Nucleation of superconductivity in a film in a reversing magnetic field

The linearized Ginzburg–Landau operator H = −∂²/∂x² + (−i∂/∂y − A(x))² acts in the continuum strip, with ∂ψ/∂x = 0 at x = 0 and ∂ψ/∂x = −½ψ at x = 3.5. The field B = A′ is 2 for 0 < x < 1.5, −0.5 for 1.5 < x < 2.5 and 0.5 for 2.5 < x < 3.5, and A(0) = 0. Enclose E, the bottom of the spectrum.

Bounds are rounded outwards (lower ones down, upper ones up), and the least values of G and the parabolas' minima are rounded down. Gaps come from the printed numbers.

Here A = 2x, −½x + 3.75 and ½x + 1.25 in turn. For ψ = e^(iky)f(x), the potential for f is (A − k)², with lowest level E(k).

From above, take f = 5x − x² on 0 < x < 3.5.
x | ∫f² | ∫f′² | ∫Af² | ∫A²f²
0 to 1.5 | 1359/80 | 39/2 | 2349/64 | 19197/224
1.5 to 2.5 | 8423/240 | 4/3 | 18437/192 | 354073/1344
2.5 to 3.5 | 8423/240 | 4/3 | 18437/192 | 354073/1344
The best k is ⟨A⟩ ≈ 2.623966, with energy 0.25427 + 7.02685 − 6.88520 + 0.15808 (the last from the boundary), so E ≤ 0.554.

At k = 2.6, for any continuous F, expanding ∫(f′ + Ff)² ≥ 0 bounds E(k) by the least of G = F′ − F² + (A − 2.6)².
x | F | G | least
0 to 0.25 | −3.32x | 3.44 − 10.4x − 7.0224x² | 0.401
0.25 to 0.5 | −0.58 − x | 5.4236 − 11.56x + 3x² | 0.393
0.5 to 0.75 | −1.2 + 0.24x | 5.56 − 9.824x + 3.9424x² | 0.409
0.75 to 1 | −1.59 + 0.76x | 4.9919 − 7.9832x + 3.4224x² | 0.431
1 to 1.25 | −1.67 + 0.84x | 4.8111 − 7.5944x + 3.2944x² | 0.434
1.25 to 1.5 | −1.62 + 0.8x | 4.9356 − 7.808x + 3.36x² | 0.425
1.5 to 1.75 | −1.08 + 0.44x | 0.5961 − 0.1996x + 0.0564x² | 0.419
1.75 to 2 | −1.08 + 0.44x | 0.5961 − 0.1996x + 0.0564x² | 0.419
2 to 2.25 | −1.08 + 0.44x | 0.5961 − 0.1996x + 0.0564x² | 0.422
2.25 to 2.5 | −0.99 + 0.4x | 0.7424 − 0.358x + 0.09x² | 0.392
2.5 to 2.75 | −1.09 + 0.44x | 1.0744 − 0.3908x + 0.0564x² | 0.426
2.75 to 3 | −1.09 + 0.44x | 1.0744 − 0.3908x + 0.0564x² | 0.409
3 to 3.25 | −1.09 + 0.44x | 1.0744 − 0.3908x + 0.0564x² | 0.400
3.25 to 3.5 | −1.09 + 0.44x | 1.0744 − 0.3908x + 0.0564x² | 0.397
The boundary terms have the right sign, as F(0) = 0 ≥ 0 and F(3.5) = 0.45 ≤ 0.5, so E(2.6) ≥ 0.392, against an uncertified estimate of 0.476.

A ranges from 0 to 3, and beyond those k the potential only rises. In between, E(k) − k² is a minimum of functions linear in k, so it's concave and lies above its chords. Fine step potentials bound E(k) at each node:
k | E(k) ≥ | parabola below E back to the last node (rounded) | its minimum
0 | 1.990 | – | –
1.7 | 0.990 | k² − 2.28824k + 1.99000 | 0.680 at 1.14
2.5 | 0.493 | k² − 4.82125k + 6.29613 | 0.485 at 2.41
2.7 | 0.476 | k² − 5.2850k + 7.4555 | 0.472 at 2.64
3 | 0.584 | k² − 5.3400k + 7.6040 | 0.476 at 2.7
The weakest stretch, 2.5 to 2.7, gives E ≥ 0.472.

Finite elements at k = 2.65 give E ≤ 0.473935. Adding nodes where the bound is weakest, with each E(k) bounded to five places:
nodes | weakest k | lower | gap/max abs(B) | seconds
2 | 1.73 | −1.1 | 0.79 | 0.07
4 | 2.66 | 0.4679 | 0.0030 | 0.1
7 | 2.65 | 0.473889 | 2.3e-5 | 0.2
With 7 nodes, the parabolas stay above the unrounded upper bound outside [2.64, 2.7], so any minimizing k lies there.

At k = 2.65, ⟨x⟩ ≈ 2.30, ⟨(A − k)²⟩ ≈ 0.117 and E″ ≈ 1.7, and the regions hold 0.1505, 0.4172 and 0.4323 of the state (uncertified).